Diffusion coefficient of a lattice gas whose particles have two internal states

Each site of an infinite chain is empty (0) or holds one particle, in state X or Y. Strings of adjacent sites change at these rates:
X0 ⇌ 0X: 2 both ways
XY ⇌ YX: 1 both ways
X ⇌ Y: 1/4 forward, 1/2 back
XX ⇌ YY: 1 forward, 4 back
In equilibrium the sites are independent, and 0, X, Y have probabilities 1/2, 1/3, 1/6. Particles are conserved, so there is no gap: if nothing else is conserved, hydrodynamics predicts that a wave of small wave number k relaxes at the rate Dk². Bound the Green–Kubo coefficient D.

Bounds are rounded outwards (lower ones down, upper ones up). Percentages come from the printed bounds, and the one after “at least” is rounded down.

The density is 1/2, and the particle number's variance per site is χ = 1/4. By the Varadhan–Spohn formula, Dχ is the infimum of ΣPc(d + δG)². The sum is over the forward moves, of probability P, rate c and particle displacement d, and δG is the change in any weighted count G of local patterns. G = 0 gives Dχ ≤ (1/6)(2) = 1/3, so D ≤ 4/3.

Upper bounds. Let N count a pattern, with * for any site. Scaling one count optimally removes b²/A, where b = ΣPc·d·δG and A = ΣPc·δG². For G = N(XY) − N(YX), the flux Pc splits by (d, δG), apart from (0, 0), as (0, −2): 1/72, (0, −1): 11/144, (0, 1): 7/144, (1, 0): 25/108, (1, 1): 5/54, (1, 2): 1/108. The distinct gains from a pattern of up to 3 sites that contains no 0, alone or less its mirror image:
G | b | A | D ≤
N(XY) | 1/18 | 107/648 | 1.259
N(XXY) | 1/54 | 229/2916 | 1.316
N(XYY) | 1/108 | 425/5832 | 1.329
N(XY) − N(YX) | 1/9 | 67/216 | 1.175
N(XXY) − N(YXX) | 1/27 | 259/1944 | 1.293
N(XYY) − N(YYX) | 1/54 | 745/7776 | 1.320
Together, N(XY) − N(YX), N(XXY) − N(YXX) and N(XYY) − N(YYX) have A = [[2412,516,618], [516,1036,194], [618,194,745]]/7776 and b = (1/9, 1/27, 1/54). The weights −A⁻¹b = (−0.369, −0.121, 0.145) remove b·A⁻¹b, and give D ≤ 1.162.

Lower bounds. Take other reversible rates a, of either sign, on the same moves, such that forward minus backward rates in a window equal h(window less its last site) − h(window less its first). Then ΣPa·δG = 0 for every G, and Cauchy–Schwarz gives Dχ ≥ (ΣPad)²/Σ(Pa²/c).
With each rule padded to 2 sites (an odd extra site goes on the right), take a = 15 for X0→0X, 13 for XY→YX, 1 for XX→YX, 2 for XY→YY, −1 for XX→YY, and otherwise 0. Then h = 15[X], where brackets test a pattern. So Dχ ≥ (5/2)²/(355/12), and D ≥ 60/71.
With each rule padded to 3 sites (an odd extra site goes on the right), take a = 35 for X00→0X0, 35 for X0X→0XX, 35 for X0Y→0XY, 21 for XY0→YX0, 15 for XYX→YXX, 15 for XYY→YXY, 6 for 0XX→0YX, 6 for 0XY→0YY, −4 for XX0→XY0, −1 for XXX→XYX, −1 for XXY→XYY, −2 for YX0→YY0, −2 for YXX→YYX, −2 for YXY→YYY, −2 for XX0→YY0, 1 for XXX→YYX, 1 for XXY→YYY, and otherwise 0. Then h = 35[X*] − 6[XX] − 6[XY] + 12[YX] + 12[YY]. So Dχ ≥ (35/6)²/(4951/36), and D ≥ 0.9896.

Optimizing over all patterns, or all such rates, within a window:
sites | independent choices of a | D ≥ | D ≤ | seconds
2 | 2 | 0.8450 | 1.175 | 0.01
3 | 6 | 0.9900 | 1.152 | 0.01
4 | 19 | 1.100 | 1.146 | 0.2
5 | 55 | 1.126 | 1.1441 | 1
6 | 168 | 1.1351 | – | 1

So 1.1351 ≤ D ≤ 1.1441, a width of 0.79% of the upper bound. The uncorrelated estimate G = 0 is too high by at least 16%. With the same rates at other densities (a on 5 sites, G on 4):
density | bound from G = 0 | D ≥ | D ≤
1/10 | 1.334 | 1.282 | 1.289
1/4 | 1.334 | 1.216 | 1.229
3/4 | 1.334 | 1.051 | 1.076
9/10 | 1.334 | 1.009 | 1.038